XY square-lattice fragment of seven spins with a staggered mode

With Pauli matrices X, Y, Z, and no cut-off on the quanta, whose energy is the unit,
H = h + a†a + gV(a + a†), g = 0.2,
h = 0.25(X₁ + X₂ + X₃ + X₄ + X₅ + X₆ + X₇) + 0.5(X₁X₂ + Y₁Y₂ + X₂X₃ + Y₂Y₃ + X₃X₄ + Y₃Y₄ + X₃X₆ + Y₃Y₆ + X₃X₇ + Y₃Y₇ + X₄X₅ + Y₄Y₅ + X₅X₆ + Y₅Y₆),
V = X₁ − X₂ + X₃ − X₄ + X₅ − X₆ − X₇.
Enclose the lowest energy E.

Bounds are rounded outwards (lower ones down, upper ones up). Gaps come from the printed numbers.

h has the lowest level −4.662. With |A|² = A†A, dropping |a + gV|² leaves h − 0.04V² ≥ −6.170, where
V² = 7 − 2(X₁X₂ − X₁X₃ + X₁X₄ − X₁X₅ + X₁X₆ + X₁X₇ + X₂X₃ − X₂X₄ + X₂X₅ − X₂X₆ − X₂X₇ + X₃X₄ − X₃X₅ + X₃X₆ + X₃X₇ + X₄X₅ − X₄X₆ − X₄X₇ + X₅X₆ + X₅X₇ − X₆X₇).
The bound ignores the commutators
C = [h, V] = i(Y₁Z₂ − Z₁Y₂ − Y₂Z₃ + Z₂Y₃ + Y₃Z₄ − Z₃Y₄ + Y₃Z₆ − Z₃Y₆ + Y₃Z₇ − Z₃Y₇ − Y₄Z₅ + Z₄Y₅ + Y₅Z₆ − Z₅Y₆),
D = [V, C] = −4(Y₁Y₂ + Z₁Z₂ + Y₂Y₃ + Z₂Z₃ + Y₃Y₄ + Z₃Z₄ + Y₃Y₆ + Z₃Z₆ + Y₃Y₇ + Z₃Z₇ + Y₄Y₅ + Z₄Z₅ + Y₅Y₆ + Z₅Z₆),
C†C = 14 − 2(X₁X₂ − Y₁Y₃ − Z₁Z₃ + X₂X₃ − Y₂Y₄ − Z₂Z₄ − Y₂Y₆ − Z₂Z₆ − Y₂Y₇ − Z₂Z₇ + X₃X₄ + X₃X₆ + X₃X₇ + X₄X₅ − Y₄Y₇ − Z₄Z₇ + X₅X₆ − Y₆Y₇ − Z₆Z₇) + 4(Y₃Y₅ + Z₃Z₅ + Y₄Y₆ + Z₄Z₆) + 2(Y₁Z₂Y₃Z₄ − Y₁Z₂Z₃Y₄ − Z₁Y₂Y₃Z₄ + Z₁Y₂Z₃Y₄ + Y₁Z₂Y₃Z₆ − Y₁Z₂Z₃Y₆ − Z₁Y₂Y₃Z₆ + Z₁Y₂Z₃Y₆ + Y₁Z₂Y₃Z₇ − Y₁Z₂Z₃Y₇ − Z₁Y₂Y₃Z₇ + Z₁Y₂Z₃Y₇ − Y₁Z₂Y₄Z₅ + Y₁Z₂Z₄Y₅ + Z₁Y₂Y₄Z₅ − Z₁Y₂Z₄Y₅ + Y₁Z₂Y₅Z₆ − Y₁Z₂Z₅Y₆ − Z₁Y₂Y₅Z₆ + Z₁Y₂Z₅Y₆ + Y₂Z₃Y₄Z₅ − Y₂Z₃Z₄Y₅ − Z₂Y₃Y₄Z₅ + Z₂Y₃Z₄Y₅ − Y₂Z₃Y₅Z₆ + Y₂Z₃Z₅Y₆ + Z₂Y₃Y₅Z₆ − Z₂Y₃Z₅Y₆ − Y₃Y₄Z₅Z₆ − Y₃Z₄Z₅Y₆ − Z₃Y₄Y₅Z₆ − Z₃Z₄Y₅Y₆ − Y₃Y₄Z₅Z₇ + Y₃Z₄Y₅Z₇ + Z₃Y₄Z₅Y₇ − Z₃Z₄Y₅Y₇ + Y₃Y₅Z₆Z₇ − Y₃Z₅Y₆Z₇ − Z₃Y₅Z₆Y₇ + Z₃Z₅Y₆Y₇) + 4(Y₃Z₄Y₅Z₆ + Z₃Y₄Z₅Y₆).

Eigenstates have ⟨[H, Va]⟩ = ⟨(C − V)a − gV²⟩ = 0. Adding cg times this and its adjoint turns the square into |a + g(1 − c)V − gcC|², and leaves h − g²[(1 + c²)V² − c(1 − c)D + c²C†C]. Its lowest level, a lower bound on E for any c, is at least −6.155 at c = 0.03, −6.149 at 0.05, −6.146 at 0.1, −6.160 at 0.15 and −6.193 at 0.2 (near the best of eleven values tried, 80 ms in all). For c = 0.1 the operator is
h − 0.0404V² + 0.0036D − 0.0004C†C.

The adiabatic bound works with the coordinate q = (a + a†)/2 instead. The zero-point energy of an oscillator of frequency κ gives a†a ≥ (1 − κ²)q² − (1 − κ)/2, and what is left can be minimized at each q. The lowest level of h + 0.4qV is concave in q, so it lies above its chords, and its slope is at most 2.8 in size. At q = −1.6, −1.4, …, 1.6 it is at least −8.58, −8.046, −7.517, −6.993, −6.478, −5.975, −5.49, −5.039, −4.662, −4.596, −5.016, −5.489, −5.987, −6.5, −7.021, −7.549, −8.083. With κ = 0.15 the worst piece is −4.343 + 2.645q + 0.9775q² − 0.425, at q ≈ −1.353, so E ≥ −6.558. A finer and wider grid gives −6.557 at κ = 0.15, and a coherent state at q = −1.35 gives E ≤ −6.090.

Ritz gives −5.339 with 1 quantum, −5.719 with 2, −6.027 with 4 and −6.10427 with 8. From below, E ≥ x if every 128×128 pivot Fₙ = h + n − x − (n + 1)g²VFₙ₊₁⁻¹V is positive, where a completed square shows Fₙ ≥ n/2 for large n. With that and Ritz at 23 quanta, E is in [−6.1049121, −6.1049120] (0.8 s). Relative to the shift from h's level (≈ 1.44) the gaps are 4.5% (square), 2.9% (commutator) and 31% (adiabatic).

uncertified means | h | V² | D | C†C
lowest level at c = 0 | −4.43 | 43.44 | 14.90 | 24.80
at c = 0.1 | −4.40 | 44.17 | 13.90 | 25.33
Ritz state, with ⟨a†a⟩ ≈ 1.7 | −4.35 | 44.94 | 12.60 | 27.07

As g varies, with the lower bounds on the left:
g | square | commutator (c) | adiabatic (κ) | E | coherent state
0.05 | −4.735 | −4.729 (0.15) | −4.903 (0.75) | [−4.720, −4.719] | −4.705
0.1 | −4.975 | −4.958 (0.15) | −5.259 (0.45) | [−4.929, −4.928] | −4.899
0.15 | −5.439 | −5.416 (0.1) | −5.789 (0.25) | [−5.375, −5.374] | −5.353
0.2 | −6.170 | −6.146 (0.1) | −6.557 (0.15) | [−6.105, −6.104] | −6.090
0.3 | −8.452 | −8.430 (0.05) | −8.877 (0.05) | [−8.398, −8.397] | −8.389
0.4 | −11.786 | −11.769 (0.03) | −12.236 (0.05) | [−11.744, −11.743] | −11.740